Quadrupole sum rules for the m = 0 state of planar hydrogen with flux 1/3, and the bounds that they give

In atomic units and the continuum, H = −½∇² − 1/r in the plane, with an Aharonov–Bohm flux at the origin that shifts each angular momentum m to m + 1/3 (with solutions regular there), and ψ is its nodeless state with m = 0, of energy E = −18/25. The operator W = (x + iy)² raises its angular momentum by 2. Let w be the weights of the normalized Wψ on the levels of H, continuum included, and ω their energies above E, in units of 2|E|. From the sums t_k = Σw/ωᵏ, bound this channel's mean excitation energy I, defined by t₋₁ ln I = Σwω ln ω; and the weight C in the continuum. Bounds are rounded outwards. Widths are taken from the printed bounds; other table entries, intermediate steps and diagnostics use unrounded values.

With s = 6r/5, the reduced radial function of Wψ is g = s^(17/6) e⁻ˢ, with the moments ⟨s⁻²⟩ = 18/119, ⟨s⁻¹⟩ = 6/17, ⟨s⟩ = 10/3, ⟨s²⟩ = 115/9 and ⟨s³⟩ = 1495/27. In its channel, K = (H − E)/(2|E|) acts as K sʲg = [(j + 2)sʲ⁻¹ − ½j(j + 14/3)sʲ⁻²]g. Its lowest levels are ω₁ = ½(1 − (5/17)²) = 132/289 and ω₂ = ½(1 − (5/23)²) = 252/529, and the continuum starts at ½. Since Kg = 2g/s, t₋₁ = 12/17 and t₋₂ = 72/119.

Inverse powers stay polynomial (Dalgarno–Lewis). Matching from the top power down gives K⁻¹g = (17/36 + s/3)g, K⁻²g = (629/1296 + 37s/108 + s²/12)g and K⁻³g = (30311/46656 + 1783s/3888 + 577s²/4320 + s³/60)g. So t₁ = 17/36 + 10/9 = 19/12, t₂ = ‖K⁻¹g‖²/‖g‖² = 289/1296 + 85/81 + 115/81 = 1163/432, and likewise t₃ = 74771/15552, t₄ = 4981427/559872 and t₅ = 340899191/20155392. All sums to t₁₈ take 28 ms in exact arithmetic. They are moments in u = 1/ω, which lies between 0 and 289/132. Gauss's rule with k free nodes matches 2k moments, and Radau's, with one more node fixed, matches 2k + 1. If a function's next derivative keeps one sign, so does the error of either.

For I, −ln u has positive even derivatives, so Gauss's rule for the weights wω is too low. Those of −u ln u are negative, so the rule for wω² is too high. One node each gives t₋₁/t₀ = 12/17 ≤ I ≤ t₋₂/t₋₁ = 6/7. Two nodes are the roots of 85/54 − 97u/36 + u² and of 119/108 − 85u/36 + u². They put 0.3030 at 0.8564 and 0.4029 at 1.838 in the first case, and 0.3103 at 0.6403 and 0.2947 at 1.721 in the second.
k | last sum used | lower | upper | width/I
1 | t₀ | 0.705 | 0.858 | 20%
2 | t₂ | 0.755 | 0.768 | 1.7%
3 | t₄ | 0.7608 | 0.7634 | 0.34%
4 | t₆ | 0.76206 | 0.76279 | 0.096%
5 | t₈ | 0.76238 | 0.76265 | 0.035%
6 | t₁₀ | 0.76249 | 0.76261 | 0.016%
The closed-form spectrum gives I = 0.762576 to six digits (uncertified).

The continuum is u ≤ 2. Under the weights w, u has mean 19/12 and variance 1163/432 − (19/12)² = 5/27. By Cantelli, C ≥ (5/12)²/(5/27 + (5/12)²) = 15/31 ≈ 0.4838. With k = 2, the rule that has a node at 2 puts the rounded weights 0.0412 at 0.4483, 0.4793 at 1.264 and 0.4795 at 2.000. Its weight below 2, without and with that node, encloses C (Chebyshev–Markov–Stieltjes). The width is that node's weight.
k | last sum used | lower | upper | width/C
1 | t₂ | 0.48 | 1.00 | 65%
2 | t₄ | 0.52 | 1.00 | 60%
3 | t₆ | 0.546 | 0.997 | 56%
4 | t₈ | 0.624 | 0.945 | 40%
5 | t₁₀ | 0.677 | 0.902 | 28%
6 | t₁₂ | 0.702 | 0.888 | 23%
The closed-form spectrum gives C = 0.805220 to six digits (uncertified).